A lower bound worked in full for dioxygen difluoride (FOOF), (4e, 4o)

The model geometry is C2, with these bond lengths in Å: O1–F1, O2–F2 1.47; O1–O2 1.24. Angle: F1–O1–O2 109°. Dihedral: F1–O1–O2–F2 −87°. H is the Coulomb Hamiltonian of 4 electrons in the 4 natural orbitals of a ¹A CASSCF/def2-SVP solution, with 15 inner orbitals (8 a, 7 b) kept full.

Orbitals (C2 labels; main atomic weights):
1 (a): σ(O–F); F 2p 55%, O 2p 44%
2 (b): σ(O–F); F 2p 56%, O 2p 44%
3 (b): σ*(O–F); O 2p 51%, F 2p 41%
4 (a): σ*(O–F); O 2p 51%, F 2p 40%

With E_pq = Σ_σ a†_pσ a_qσ, and leaving out the constant energy of the nuclei and inner orbitals, H = Σ h_pq E_pq + ½ Σ (pq|rs)(E_pq E_rs − δ_qr E_ps). The integrals below, rounded to whole millihartrees (mEh), define this finite model, whose lower bounds say nothing about the continuum. Those not related to them by permutation symmetry are zero.
h₁₁ = −1887, h₂₂ = −1877, h₃₃ = −1487, h₄₄ = −1477, h₁₄ = −37, h₂₃ = 35
(11|11) = 455, (22|22) = 455, (33|33) = 523, (44|44) = 520, (11|22) = 452, (11|33) = 476, (11|44) = 478, (22|33) = 479, (22|44) = 474, (33|44) = 516
(12|12) = 193, (13|13) = 116, (14|14) = 146, (23|23) = 146, (24|24) = 115, (34|34) = 218
(11|14) = −2, (11|23) = 5, (12|13) = 59, (12|24) = −62, (12|34) = −198, (13|24) = −115, (13|34) = −46, (14|22) = −6, (14|23) = −142, (14|33) = 17, (14|44) = 21, (22|23) = 3, (23|33) = −22, (23|44) = −17, (24|34) = 49

Enclose its lowest singlet energy E by a trial state and a certificate short enough to check.

Energy bounds are rounded outwards (lower ones down, upper ones up), and floors on eigenvalues and the certificate's constant are rounded down. Gaps come from the printed energies.

The determinant Φ with occupations |2200⟩ has E₀ = 2h₁₁ + 2h₂₂ + (11|11) + (22|22) + 4(11|22) − 2(12|12) = −5196. These orthogonal functions have its spin:
E₃₂E₄₁Φ, with squared norm 4 and coupling to Φ −2(13|24) + 4(14|23) = −338
E₃₁²Φ/2, with coupling to Φ (13|13) = 116, lies −2h₁₁ + 2h₃₃ − (11|11) + (33|33) − 4(11|22) + 4(22|33) + 2(12|12) − 2(23|23) = 1070 above it
E₄₂²Φ/2, with coupling to Φ (24|24) = 115
E₃₂²Φ/2, with coupling to Φ (23|23) = 146
E₄₁²Φ/2, with coupling to Φ (14|14) = 146
On Φ and these, H − E₀ has the lower triangle [0; −338, 5256; 116, 626, 1070; 115, 626, 0, 1063; 146, −172, 193, 218, 1098; 146, −172, 218, 193, 0, 1129]. The coefficients 1, 0.08, −0.12, −0.12, −0.07, −0.07 give E ≤ −5196 − 81.5101/1.0642 ≤ −5272.59. Full CI, which is numerically exact, gives E ≤ −5327.439, so the correlation energy E₀ − E is 131.439 mEh.

On 4 electrons, H is a sum over pairs of K = (h + h′)/3 + v, where h and h′ act on the pair's two electrons and v is their repulsion. A singlet has on average 3 singlet and 3 triplet pairs. Each costs at least K's lowest eigenvalue for its spin (the D condition). The normalized pair 11 has 2×(−1887)/3 + 455 = −803.0, and 12 has (−1887 − 1877)/3 + 452 ± 193. Here are K's blocks, as rounded lower triangles, each with a floor on its eigenvalues that was proved by exact elimination.
Singlet 11, 14, 22, 23, 33, 44: [−803.0; −20.3, −497.3; 193.0, −87.7, −796.3; 83.4, −313.0, 20.7, −496.3; 116.0, −65.1, 146.0, −14.6, −468.3; 146.0, 12.3, 115.0, 69.3, 218.0, −464.7] ≥ −1013.6
Singlet 12, 13, 24, 34: [−609.7; 75.7, −532.7; −80.3, −340.0, −529.0; −257.0, −41.3, 43.7, −254.0] ≥ −870.9
Triplet 12, 13, 24, 34: [−995.7; −42.3, −764.7; −43.7, −56.0, −759.0; 27.0, −50.7, −54.3, −690.0] ≥ −1014.6
Triplet 14, 23: [−789.3; −83.0, −788.3] ≥ −871.9
So E ≥ −3×1013.6 − 3×1014.6 = −6084.6, a gap of 576% of the correlation energy.

Holes give the Q condition. The full shell has the Fock elements F₁₁ = −1887 + 455 + 2×452 − 193 + 2×476 − 116 + 2×478 − 146 = 925, F₂₂ = −1877 + 455 + 2×452 − 193 + 2×479 − 146 + 2×474 − 115 = 934, F₃₃ = −1487 + 523 + 2×476 − 116 + 2×479 − 146 + 2×516 − 218 = 1498, F₄₄ = −1477 + 520 + 2×478 − 146 + 2×474 − 115 + 2×516 − 218 = 1500, F₁₄ = 112 and F₂₃ = −116, and the energy tr(h + F) = −1871. Its 4 holes have −F for h and the same repulsion, and form 3 singlet and 3 triplet pairs.
Singlet 11, 14, 22, 23, 33, 44: [−161.7; −55.6, −184.3; 193.0, −87.7, −167.7; 83.4, −313.0, 58.9, −185.7; 116.0, −65.1, 146.0, 23.6, −475.7; 146.0, −23.1, 115.0, 69.3, 218.0, −480.0] ≥ −706.9
Singlet 12, 13, 24, 34: [25.3; 102.7, −215.7; −105.3, −340.0, −222.3; −257.0, −66.3, 70.7, −265.3] ≥ −559.1
Triplet 12, 13, 24, 34: [−360.7; −15.3, −447.7; −18.7, −56.0, −452.3; 27.0, −25.7, −27.3, −701.3] ≥ −709.8
Triplet 14, 23: [−476.3; −83.0, −477.7] ≥ −560.1
So E ≥ −1871 − 3×706.9 − 3×709.8 = −6121.1, a gap of 604%.

Subtracting squares first does better. Let γ_pq = ⟨E_pq⟩ and Γ_pq,rs = Σ_στ ⟨a†_pσ a†_qτ a_sτ a_rσ⟩ = Γ_qp,sr = Γ_rs,pq in a real state, so that ⟨H⟩ = Σ h_pq γ_pq + ½ Σ (pr|qs) Γ_pq,rs. ‖B‖² is ⟨B†B⟩ summed over any spin components, and P†_pq = a†_p↑a†_q↓ + a†_q↑a†_p↓ (one term if p = q).
s₁ = ‖P†₁₂ − 0.56P†₂₄ + 0.52P†₁₃ − 0.27P†₃₄‖² = 3.3138 − 1.2704γ₁₁ − 1.3136γ₂₂ − 0.3433γ₃₃ − 0.3865γ₄₄ + 1.4008γ₁₄ − 1.3424γ₂₃ + Γ₁₂,₁₂ + Γ₁₂,₂₁ + 0.2704Γ₁₃,₁₃ + 0.2704Γ₁₃,₃₁ + 0.3136Γ₂₄,₂₄ + 0.3136Γ₂₄,₄₂ + 0.0729Γ₃₄,₃₄ + 0.0729Γ₃₄,₄₃ + 1.04Γ₁₂,₁₃ − 1.12Γ₁₂,₂₄ + 1.04Γ₁₂,₃₁ − 0.54Γ₁₂,₃₄ − 1.12Γ₁₂,₄₂ − 0.54Γ₁₂,₄₃ − 0.5824Γ₁₃,₂₄ − 0.2808Γ₁₃,₃₄ − 0.5824Γ₁₃,₄₂ − 0.2808Γ₁₃,₄₃ + 0.3024Γ₂₄,₃₄ + 0.3024Γ₂₄,₄₃
s₂ = ‖P†₂₂ + 0.92P†₁₁ + 0.26P†₄₄ + 0.25P†₃₃‖² = 1.9765 − 0.8464γ₁₁ − γ₂₂ − 0.0625γ₃₃ − 0.0676γ₄₄ + 0.4232Γ₁₁,₁₁ + 0.5Γ₂₂,₂₂ + 0.03125Γ₃₃,₃₃ + 0.0338Γ₄₄,₄₄ + 0.92Γ₁₁,₂₂ + 0.23Γ₁₁,₃₃ + 0.2392Γ₁₁,₄₄ + 0.25Γ₂₂,₃₃ + 0.26Γ₂₂,₄₄ + 0.065Γ₃₃,₄₄
s₃ = ‖E₂₃ − 0.88E₁₄ + 0.28E₃₂ − 0.28E₄₁‖² = 0.0784γ₁₁ + 0.0784γ₂₂ + γ₃₃ + 0.7744γ₄₄ + 0.8528Γ₁₄,₄₁ + 1.0784Γ₂₃,₃₂ + 0.4928Γ₁₁,₄₄ − 1.0528Γ₁₂,₄₃ − 1.9168Γ₁₃,₄₂ + 0.56Γ₂₂,₃₃
s₄ = ‖P†₁₄ − P†₂₃ − 0.69P†₁₁ − 0.12P†₄₄‖² = 4.4905 − 1.4761γ₁₁ − γ₂₂ − γ₃₃ − 1.0144γ₄₄ + 1.62γ₁₄ + 0.23805Γ₁₁,₁₁ + Γ₁₄,₁₄ + Γ₁₄,₄₁ + Γ₂₃,₂₃ + Γ₂₃,₃₂ + 0.0072Γ₄₄,₄₄ − 1.38Γ₁₁,₁₄ + 1.38Γ₁₁,₂₃ + 0.0828Γ₁₁,₄₄ − 2Γ₁₄,₂₃ − 2Γ₁₄,₃₂ − 0.24Γ₁₄,₄₄ + 0.24Γ₂₃,₄₄
s₅ = ‖P†₁₄ − 0.94P†₂₃ − 0.68P†₂₂ − 0.11P†₃₃‖² = 4.2417 − γ₁₁ − 1.346γ₂₂ − 0.8957γ₃₃ − γ₄₄ − 1.4852γ₂₃ + Γ₁₄,₁₄ + Γ₁₄,₄₁ + 0.2312Γ₂₂,₂₂ + 0.8836Γ₂₃,₂₃ + 0.8836Γ₂₃,₃₂ + 0.00605Γ₃₃,₃₃ − 1.36Γ₁₄,₂₂ − 1.88Γ₁₄,₂₃ − 1.88Γ₁₄,₃₂ − 0.22Γ₁₄,₃₃ + 1.2784Γ₂₂,₂₃ + 0.0748Γ₂₂,₃₃ + 0.2068Γ₂₃,₃₃
s₆ = ‖P†₂₄ + 0.92P†₁₂ − 0.82P†₁₃ − 0.24P†₃₄‖² = 5.1528 − 1.5188γ₁₁ − 1.8464γ₂₂ − 0.73γ₃₃ − 1.0576γ₄₄ − 2.2336γ₁₄ + 1.9888γ₂₃ + 0.8464Γ₁₂,₁₂ + 0.8464Γ₁₂,₂₁ + 0.6724Γ₁₃,₁₃ + 0.6724Γ₁₃,₃₁ + Γ₂₄,₂₄ + Γ₂₄,₄₂ + 0.0576Γ₃₄,₃₄ + 0.0576Γ₃₄,₄₃ − 1.5088Γ₁₂,₁₃ + 1.84Γ₁₂,₂₄ − 1.5088Γ₁₂,₃₁ − 0.4416Γ₁₂,₃₄ + 1.84Γ₁₂,₄₂ − 0.4416Γ₁₂,₄₃ − 1.64Γ₁₃,₂₄ + 0.3936Γ₁₃,₃₄ − 1.64Γ₁₃,₄₂ + 0.3936Γ₁₃,₄₃ − 0.48Γ₂₄,₃₄ − 0.48Γ₂₄,₄₃
s₇ = ‖E₁₃ − 0.52E₂₄ − 0.34E₄₃ + 0.17E₃₁‖² = 0.0289γ₁₁ + 1.1156γ₃₃ + 0.2704γ₄₄ + 1.0289Γ₁₃,₃₁ + 0.2704Γ₂₄,₄₂ + 0.1156Γ₃₄,₄₃ + 0.34Γ₁₁,₃₃ − 0.1768Γ₁₂,₃₄ − 0.68Γ₁₃,₃₄ − 1.04Γ₁₄,₃₂ − 0.1156Γ₁₄,₃₃ + 0.3536Γ₂₃,₄₄
s₈ = ‖P†₁₄ + 0.91P†₂₃ + 0.13P†₁₁ + 0.01P†₄₄‖² = 3.6732 − 1.0169γ₁₁ − 0.8281γ₂₂ − 0.8281γ₃₃ − 1.0001γ₄₄ − 0.28γ₁₄ + 0.00845Γ₁₁,₁₁ + Γ₁₄,₁₄ + Γ₁₄,₄₁ + 0.8281Γ₂₃,₂₃ + 0.8281Γ₂₃,₃₂ + 0.00005Γ₄₄,₄₄ + 0.26Γ₁₁,₁₄ + 0.2366Γ₁₁,₂₃ + 0.0013Γ₁₁,₄₄ + 1.82Γ₁₄,₂₃ + 1.82Γ₁₄,₃₂ + 0.02Γ₁₄,₄₄ + 0.0182Γ₂₃,₄₄
s₉ = ‖P†₁₃ + 0.86P†₂₄ − 0.04P†₁₂ + 0.01P†₃₄‖² = 3.4826 − 1.0016γ₁₁ − 0.7412γ₂₂ − 1.0001γ₃₃ − 0.7397γ₄₄ + 0.0488γ₁₄ + 0.0628γ₂₃ + 0.0016Γ₁₂,₁₂ + 0.0016Γ₁₂,₂₁ + Γ₁₃,₁₃ + Γ₁₃,₃₁ + 0.7396Γ₂₄,₂₄ + 0.7396Γ₂₄,₄₂ + 0.0001Γ₃₄,₃₄ + 0.0001Γ₃₄,₄₃ − 0.08Γ₁₂,₁₃ − 0.0688Γ₁₂,₂₄ − 0.08Γ₁₂,₃₁ − 0.0008Γ₁₂,₃₄ − 0.0688Γ₁₂,₄₂ − 0.0008Γ₁₂,₄₃ + 1.72Γ₁₃,₂₄ + 0.02Γ₁₃,₃₄ + 1.72Γ₁₃,₄₂ + 0.02Γ₁₃,₄₃ + 0.0172Γ₂₄,₃₄ + 0.0172Γ₂₄,₄₃
s₁₀ = ‖E₂₄ + 0.46E₁₃ − 0.22E₄₃ − 0.09E₃₁‖² = 0.0081γ₁₁ + 0.26γ₃₃ + γ₄₄ + 0.2197Γ₁₃,₃₁ + Γ₂₄,₄₂ + 0.0484Γ₃₄,₄₃ − 0.0828Γ₁₁,₃₃ − 0.18Γ₁₂,₃₄ − 0.2024Γ₁₃,₃₄ + 0.92Γ₁₄,₃₂ + 0.0396Γ₁₄,₃₃ − 0.44Γ₂₃,₄₄

In ⟨H⟩ − 162.1s₁ − 191.9s₂ − 60s₃ − 73s₄ − 77s₅ − 37.8s₆ − 53s₇ − 7s₈ − 5.5s₉ − s₁₀, these coefficients change:
constant: −3.3138×162.1 − 1.9765×191.9 − 4.4905×73 − 4.2417×77 − 5.1528×37.8 − 3.6732×7 − 3.4826×5.5 ≥ −1810.52
γ₁₁: −1887 + 1.2704×162.1 + 0.8464×191.9 − 0.0784×60 + 1.4761×73 + 77 + 1.5188×37.8 − 0.0289×53 + 1.0169×7 + 1.0016×5.5 − 0.0081×1 ≈ −1270.09
γ₂₂: −1877 + 1.3136×162.1 + 191.9 − 0.0784×60 + 73 + 1.346×77 + 1.8464×37.8 + 0.8281×7 + 0.7412×5.5 ≈ −1220.56
γ₃₃: −1487 + 0.3433×162.1 + 0.0625×191.9 − 60 + 73 + 0.8957×77 + 0.73×37.8 − 1.1156×53 + 0.8281×7 + 1.0001×5.5 − 0.26×1 ≈ −1357.88
γ₄₄: −1477 + 0.3865×162.1 + 0.0676×191.9 − 0.7744×60 + 1.0144×73 + 77 + 1.0576×37.8 − 0.2704×53 + 1.0001×7 + 0.7397×5.5 − 1 ≈ −1261.07
γ₁₄: −74 − 1.4008×162.1 − 1.62×73 + 2.2336×37.8 + 0.28×7 − 0.0488×5.5 ≈ −333.21
γ₂₃: 70 + 1.3424×162.1 + 1.4852×77 − 1.9888×37.8 − 0.0628×5.5 ≈ 326.44
Γ₁₁,₁₁: 227.5 − 0.4232×191.9 − 0.23805×73 − 0.00845×7 ≈ 128.85
Γ₁₂,₁₂: 452 − 162.1 − 0.8464×37.8 − 0.0016×5.5 ≈ 257.9
Γ₁₂,₂₁: 193 − 162.1 − 0.8464×37.8 − 0.0016×5.5 ≈ −1.1
Γ₁₃,₁₃: 476 − 0.2704×162.1 − 0.6724×37.8 − 5.5 ≈ 401.25
Γ₁₃,₃₁: 116 − 0.2704×162.1 − 0.6724×37.8 − 1.0289×53 − 5.5 − 0.2197×1 ≈ −13.5
Γ₁₄,₁₄: 478 − 73 − 77 − 7 = 321
Γ₁₄,₄₁: 146 − 0.8528×60 − 73 − 77 − 7 ≈ −62.17
Γ₂₂,₂₂: 227.5 − 0.5×191.9 − 0.2312×77 ≈ 113.75
Γ₂₃,₂₃: 479 − 73 − 0.8836×77 − 0.8281×7 ≈ 332.17
Γ₂₃,₃₂: 146 − 1.0784×60 − 73 − 0.8836×77 − 0.8281×7 ≈ −65.54
Γ₂₄,₂₄: 474 − 0.3136×162.1 − 37.8 − 0.7396×5.5 ≈ 381.3
Γ₂₄,₄₂: 115 − 0.3136×162.1 − 37.8 − 0.2704×53 − 0.7396×5.5 − 1 ≈ 6.97
Γ₃₃,₃₃: 261.5 − 0.03125×191.9 − 0.00605×77 ≈ 255.04
Γ₃₄,₃₄: 516 − 0.0729×162.1 − 0.0576×37.8 − 0.0001×5.5 ≈ 502.01
Γ₃₄,₄₃: 218 − 0.0729×162.1 − 0.0576×37.8 − 0.1156×53 − 0.0001×5.5 − 0.0484×1 ≈ 197.83
Γ₄₄,₄₄: 260 − 0.0338×191.9 − 0.0072×73 − 0.00005×7 ≈ 252.99
Γ₁₁,₁₄: −4 + 1.38×73 − 0.26×7 = 94.92
Γ₁₁,₂₂: 193 − 0.92×191.9 ≈ 16.45
Γ₁₁,₂₃: 118 − 1.38×73 − 0.2366×7 ≈ 15.6
Γ₁₁,₃₃: 116 − 0.23×191.9 − 0.34×53 + 0.0828×1 ≈ 53.93
Γ₁₁,₄₄: 146 − 0.2392×191.9 − 0.4928×60 − 0.0828×73 − 0.0013×7 ≈ 64.48
Γ₁₂,₁₃: 10 − 1.04×162.1 + 1.5088×37.8 + 0.08×5.5 ≈ −101.11
Γ₁₂,₂₄: −124 + 1.12×162.1 − 1.84×37.8 + 0.0688×5.5 ≈ −11.62
Γ₁₂,₃₁: 118 − 1.04×162.1 + 1.5088×37.8 + 0.08×5.5 ≈ 6.89
Γ₁₂,₃₄: −230 + 0.54×162.1 + 0.4416×37.8 + 0.1768×53 + 0.0008×5.5 + 0.18×1 ≈ −116.22
Γ₁₂,₄₂: −12 + 1.12×162.1 − 1.84×37.8 + 0.0688×5.5 ≈ 100.38
Γ₁₂,₄₃: −284 + 0.54×162.1 + 1.0528×60 + 0.4416×37.8 + 0.0008×5.5 ≈ −116.6
Γ₁₃,₂₄: −396 + 0.5824×162.1 + 1.64×37.8 − 1.72×5.5 ≈ −249.06
Γ₁₃,₃₄: −92 + 0.2808×162.1 − 0.3936×37.8 + 0.68×53 − 0.02×5.5 + 0.2024×1 ≈ −25.23
Γ₁₃,₄₂: −284 + 0.5824×162.1 + 1.9168×60 + 1.64×37.8 − 1.72×5.5 ≈ −22.05
Γ₁₃,₄₃: 34 + 0.2808×162.1 − 0.3936×37.8 − 0.02×5.5 ≈ 64.53
Γ₁₄,₂₂: −124 + 1.36×77 = −19.28
Γ₁₄,₂₃: −396 + 2×73 + 1.88×77 − 1.82×7 = −117.98
Γ₁₄,₃₂: −230 + 2×73 + 1.88×77 + 1.04×53 − 1.82×7 − 0.92×1 = 102.22
Γ₁₄,₃₃: −92 + 0.22×77 + 0.1156×53 − 0.0396×1 ≈ −68.97
Γ₁₄,₄₄: 42 + 0.24×73 − 0.02×7 = 59.38
Γ₂₂,₂₃: 6 − 1.2784×77 ≈ −92.44
Γ₂₂,₃₃: 146 − 0.25×191.9 − 0.56×60 − 0.0748×77 ≈ 58.67
Γ₂₂,₄₄: 115 − 0.26×191.9 ≈ 65.11
Γ₂₃,₃₃: −44 − 0.2068×77 ≈ −59.92
Γ₂₃,₄₄: 98 − 0.24×73 − 0.3536×53 − 0.0182×7 + 0.44×1 ≈ 62.05
Γ₂₄,₃₄: −34 − 0.3024×162.1 + 0.48×37.8 − 0.0172×5.5 ≈ −64.97
Γ₂₄,₄₃: 98 − 0.3024×162.1 + 0.48×37.8 − 0.0172×5.5 ≈ 67.03
Γ₃₃,₄₄: 218 − 0.065×191.9 ≈ 205.53
Sharing each, unrounded, among its equal moments gives new integrals, and a new K.
Singlet 11, 14, 22, 23, 33, 44: [−589.03; −11.42, −584.89; 16.45, −13.63, −586.21; 11.03, −7.88, 11.58, −592.85; 53.93, −48.77, 58.67, 34.57, −395.18; 64.48, −36.55, 65.11, 43.88, 205.53, −334.74] ≥ −604.98
Singlet 12, 13, 24, 34: [−573.42; 7.30, −488.24; −11.16, −135.56, −438.95; −116.41, −35.88, 55.44, −173.15] ≥ −604.99
Triplet 12, 13, 24, 34: [−571.22; 0.41, −461.24; −0.47, −113.50, −452.88; 0.19, 10.66, −11.59, −568.81] ≥ −571.24
Triplet 14, 23: [−460.55; −110.10, −461.78] ≥ −571.27
So E ≥ −1810.52 − 3×604.99 − 3×571.27 = −5339.30, a gap of 9.0%, and with the short trial state −5339.30 ≤ E ≤ −5272.59.

What each square buys, with the weights optimized afresh each time:
square | E ≥ with those up to it | E ≥ with all but it
s₁ | −5691 | −5728
s₂ | −5425.5 | −5656
s₃ | −5406.0 | −5386.5
s₄ | −5394.0 | −5392.0
s₅ | −5386.2 | −5388.4
s₆ | −5352.4 | −5385.4
s₇ | −5340.8 | −5348.2
s₈ | −5339.6 | −5339.7
s₉ | −5338.8 | −5339.5
s₁₀ | −5338.8 | −5338.8

A semidefinite program over all squares of aa, a†a† and a†a (DQG) certifies −5327.850 (a gap of 0.31%, in 0.03 s). Adding T1 and T2′, the sums of two squares of cubic operators whose three-electron terms cancel, gives −5327.455 (a gap of 0.012%, in 0.06 s).